Free energy of a spin-1/2 Heisenberg cluster on the Petersen graph

Quantum spins a, b, c, d, e, f, g, h, i, j of size 1/2 have H = ΣJ S·S′ = a·b + a·e + a·f + b·c + b·g + c·d + c·h + d·e + d·i + e·j + f·h + f·i + g·i + g·j + h·j. With ħ and Boltzmann's constant 1, bound F = −T ln Z at T = 1.

Bounds are rounded outwards (lower ones down, upper ones up), and the gaps between them come from the printed numbers.

There are 2¹⁰ = 1024 states. With X = S(S + 1) = 3/4, the means mₙ of Hⁿ over them are m₁ = 0, m₂ = ΣJ²XX′/3 = (15×(3/4)²)/3 = 45/16 and, with no triangles, m₃ = −ΣJ³XX′/6 = −(15×(3/4)²)/6 = −45/32. Exact integer traces give the next ones as 5265/256, −6795/256, 931005/4096, −3780315/8192.

Adding angular momenta, b·(a + g) ≥ −1, e·(a + d + j) ≥ −5/4, f·(a + h + i) ≥ −5/4, c·(b + d + h) ≥ −5/4, i·(d + g) ≥ −1 and j·(g + h) ≥ −1, so H ≥ −27/4. Parallel spins give the ceiling 15/4.

Z/1024 is the mean over the spectrum of φ(x) = exp(−x), whose derivatives alternate in sign. A Gauss, Radau or Lobatto rule replaces the spectrum by a few weighted nodes with the same first K moments. It fixes none, one or both of those two ends as nodes, and the others are the roots of an orthogonal polynomial. By Hermite's remainder it overestimates Z if it has a node at −27/4, and otherwise underestimates it.
K = 2: Radau gives (5/86) φ(−27/4) + (81/86) φ(5/12) ≈ 49.65 + 0.62, so F ≥ −10.849.
   Radau gives (5/6) φ(−3/4) + (1/6) φ(15/4) ≈ 1.764 + 0.004, so F ≤ −7.501.
K = 3: Lobatto gives (5/206) φ(−27/4) + 0.8603 φ(−5/16) + (3/26) φ(15/4) ≈ 20.73 + 1.18 + 0.003, so F ≥ −10.019.
   Gauss, from the roots of 16x² + 8x − 45, gives 0.4263 φ((−1 − √46)/4) + 0.5737 φ((−1 + √46)/4) ≈ 2.983 + 0.135, so F ≤ −8.068.
K = 4: Radau, from the roots of 560x² − 128x − 1405, gives (85/12487) φ(−27/4) + 0.5179 φ(−1.474) + 0.4753 φ(1.702) ≈ 5.814 + 2.261 + 0.087, so F ≥ −9.031.
   Radau, from the roots of 112x² + 192x − 213, gives 0.281065 φ(−2.48087) + 0.669944 φ(0.76658) + (17/347) φ(15/4) ≈ 3.3592 + 0.3113 + 0.0012, so F ≤ −8.232.
K = 5: Lobatto, from the roots of 9584x² + 9760x − 20311, gives 0.0029735 φ(−27/4) + 0.36008 φ(−2.0514) + 0.59986 φ(1.0331) + 0.037083 φ(15/4) ≈ 2.540 + 2.801 + 0.213 + 0.001, so F ≥ −8.647.
   Gauss, from the roots of 272x³ + 280x² − 1849x − 405, gives 0.15207 φ(−3.0797) + 0.5858 φ(−0.2136) + 0.2621 φ(2.264) ≈ 3.308 + 0.725 + 0.027, so F ≤ −8.332.
K = 6: Radau, from the roots of x³ + 0.08100x² − 6.581x + 0.8905, gives 0.001114 φ(−27/4) + 0.21389 φ(−2.6704) + 0.5813 φ(0.1359) + 0.2037 φ(2.453) ≈ 0.951 + 3.090 + 0.507 + 0.018, so F ≥ −8.451.
   Radau, from the roots of x³ + 2.7288x² − 3.8846x − 4.7208, gives 0.094021 φ(−3.4574) + 0.47406 φ(−0.8597) + 0.41037 φ(1.588) + 0.021549 φ(15/4) ≈ 2.984 + 1.120 + 0.084 + 0.001, so F ≤ −8.363.

Twenty traces took 0.5 s. Gaps are relative to −T ln 1024 − F, which is 1.45 at the last row's midpoint, and K = 11 is skipped.
K | F ≥ | F ≤ | gap
6 | −8.451 | −8.363 | 6.1%
7 | −8.395 | −8.373 | 1.5%
8 | −8.3819 | −8.3767 | 0.36%
9 | −8.37816 | −8.37731 | 0.059%
10 | −8.37763 | −8.37745 | 0.012%
12 | −8.3774790 | −8.3774757 | 0.00023%
13 | −8.37747626 | −8.37747598 | 1.9×10⁻⁵%
For the lower bound at K = 6, the bond-by-bond floor −45/4 gives −8.873, and the floor −4.34 from a certified diagonalization gives −8.389.

The susceptibility has χT = tr M²e^(−H/T)/Z, with M = ΣSᶻ. The same rules bound that trace, on the spectrum weighted by M², and it is divided by the opposite bound on Z. The mean of M² over all states is ΣX/3 = 5/2, that of M²H is (2/9)ΣJXX′ = 15/8, and higher powers of H give 255/32, 1545/128, 29625/512, 219315/2048. With K = 12:
T | F ≥ | F ≤ | χT ≥ | χT ≤
4 | −28.090 | −28.089 | 2.061 | 2.062
2 | −14.603 | −14.602 | 1.686 | 1.687
1 | −8.378 | −8.377 | 1.141 | 1.142
1/2 | −5.902 | −5.899 | 0.651 | 0.661
1/4 | −5.35 | −5.01 | 0.11 | 3.90